⁷⁴Kr in the p3/2–f5/2–p1/2 shell model with a Gaussian force, spin 0

⁷⁴Kr is modelled as eight protons and ten neutrons outside an inert ⁵⁶Ni core, in the finite basis of the orbits 1p3/2, 0f5/2 and 1p1/2 at ε = 0, 0.8 and 1.1 MeV. They interact only through the force v exp(−r₁₂²/(0.6 b)²), for oscillator orbitals of length b, with v = −72, −48, −12 and 30 MeV in triplet-even, singlet-even, triplet-odd and singlet-odd states. Bound E, the lowest of the 216 levels with spin I = 0.

Bounds are rounded outwards (lower ones down, upper ones up). Gaps come from the printed numbers.

Diagonal elements of the interaction V, in MeV:
p3/2–p3/2, J = 0…3: −1.07, −0.84, −0.33, −1.24
p3/2–f5/2, J = 1…4: −1.51, −0.62, −0.38, −0.61 (T = 0) and −0.11, −0.15, −0.05, −0.40 (T = 1)
p3/2–p1/2, J = 1, 2: −1.57, −1.24 (T = 0) and −0.08, −0.58 (T = 1)
f5/2–f5/2, J = 0…5: −1.16, −0.76, −0.34, −0.55, −0.16, −1.18
f5/2–p1/2, J = 2, 3: −0.29, −0.94 (T = 0) and −0.37, −0.06 (T = 1)
p1/2–p1/2, J = 0, 1: −0.58, −0.96
Between J = 0 pairs in p3/2, f5/2, p1/2, V ≈ [−1.07, −0.44, −0.70; −0.44, −1.16, −0.33; −0.70, −0.33, −0.58].

Average over all determinants of protons (p3/2)⁴ (f5/2)⁴, neutrons (p3/2)⁴ (f5/2)⁶. Pair counts times means of the unrounded V, isospin 0 then 1, are 10·(−1.11919) + 18·(−0.45377) for p3/2–p3/2, 20·(−0.65741) + 60·(−0.20873) for p3/2–f5/2 and 14·(−0.90960) + 31·(−0.28803) for f5/2–f5/2. With Σε = 8, this centroid, taken without regard to spin, is −58.70.

H is the sum over 153 pairs of V + (ε₁ + ε₂)/17, whose lowest eigenvalues, with their (J, T), are at least −2.431 (1, 0), −1.923 (1, 0), −1.891 (0, 1), −1.381 (3, 0), −1.324 (2, 0), −1.236 (3, 0), −1.082 (5, 0) and −0.926 (2, 1). So E ≥ 153·(−2.431) ≥ −371.95. By Yang's bound one pair state holds at most 18·8/(2·24) = 3 pairs, so filling the multiplets gives E ≥ 9·(−2.431) + 9·(−1.923) + 9·(−1.891) + 21·(−1.381) + 15·(−1.324) + 21·(−1.236) + 33·(−1.082) + 36·(−0.926) ≥ −200.07.

Minimizing ⟨H⟩ over two-body density matrices that obey necessary conditions gives a lower bound. Coupled to good angular momentum, the matrix has 63 entries, with ⟨I²⟩ = 0 and ⟨T²⟩ ≥ 2. D, Q and G require ⟨O†O⟩ ≥ 0 for O = aa, a†a† and a†a, and T1 and T2 require ⟨O†O + OO†⟩ ≥ 0 for a†a†a† and a†a†a, in blocks labelled by the rank and isospin of O. Where a row's optimum clearly violates a block not yet imposed, one is named. The last row gives up isospin averaging, to fix exactly Z = 8 valence protons.
conditions | blocks, largest size | E ≥ | gap | violated eigenvalue | time
D | 10, 5 | −238.01 | 1826% | G(1, 0): −22 | 80 ms
DQ | 20, 5 | −77.73 | 104% | G(1, 0): −1.2 | 60 ms
DG | 22, 8 | −71.13 | 34% | Q(2, 0): −0.23 | 0.1 s
DQG | 32, 8 | −69.33 | 14% | T2(3/2, 1/2): −0.071 | 0.2 s
+T1 | 45, 22 | −69.33 | 14% | T2(3/2, 1/2): −0.071 | 0.4 s
+T2 | 60, 66 | −68.31 | 3.2% | – | 1 s
+sharp Z | 64, 130 | −68.17 | 1.7% | – | 18 s
From above, diagonalization (4,206 states, 0.9 s) gives −68.01. So −68.17 ≤ E ≤ −68.01 MeV, with the lower bound from the +sharp Z row, whose own certificate isn't printed. Gaps to that upper bound are shares of 9.31 MeV, the trial state's gain below the centroid.

In the trial state, the DQG certificate's squares make up its gap of 1.32 MeV (G 61%, Q 39%). Of its 12 G blocks, these matter most. Listed, from unrounded values, are the lowest eigenvalue at the DQ optimum, the MeV lost if the block is dropped, its squares' value in the trial state, and the main transitions in its leading square (where that is well determined).
block | eigenvalue | loss | value | transitions
(3, 0) | −0.75 | 1.0 | 0.13 | 70% f5/2→f5/2, 23% f5/2→p1/2
(1, 1) | −0.53 | 0.33 | 0.45 | 31% f5/2→p3/2, 21% p3/2→p3/2, 18% f5/2→f5/2
(1, 0) | −1.23 | 0.21 | 0.04 | –
(2, 0) | −0.78 | 0.21 | 0.12 | 45% f5/2→p3/2, 34% f5/2→p1/2, 12% p1/2→f5/2
(5, 0) | −0.41 | 0.058 | 0.07 | 100% f5/2→f5/2

The orbits' occupations (uncertified), and the number of pairs in the fullest J = 0 isotriplet:
optimum | p3/2 | f5/2 | p1/2 | pairs
DQ | 6.97 | 8.26 | 2.77 | 11.44
DQG | 7.66 | 6.73 | 3.61 | 3.51
+T1 | 7.66 | 6.73 | 3.61 | 3.51
+T2 | 7.85 | 6.35 | 3.80 | 3.09
diagonalization | 7.92 | 6.23 | 3.86 | 3.08

The lowest level of each of these spins, with the same H, has these two lower bounds and upper bound:
I | DQG | +T2, proton number fixed exactly | E ≤
0 | −69.33 | −68.17 | −68.01
2 | −69.21 | −67.99 | −67.34
4 | −68.84 | −67.53 | −66.94
6 | −68.19 | −66.72 | −66.12
8 | −67.26 | −65.48 | −65.41
10 | −65.96 | −62.23 | −62.22
Above the I = 0 level, I = 2 lies at 0.02 to 0.83, I = 4 lies at 0.48 to 1.23 and I = 6 lies at 1.29 to 2.05 MeV, and I = 8 and 10 lie above it too.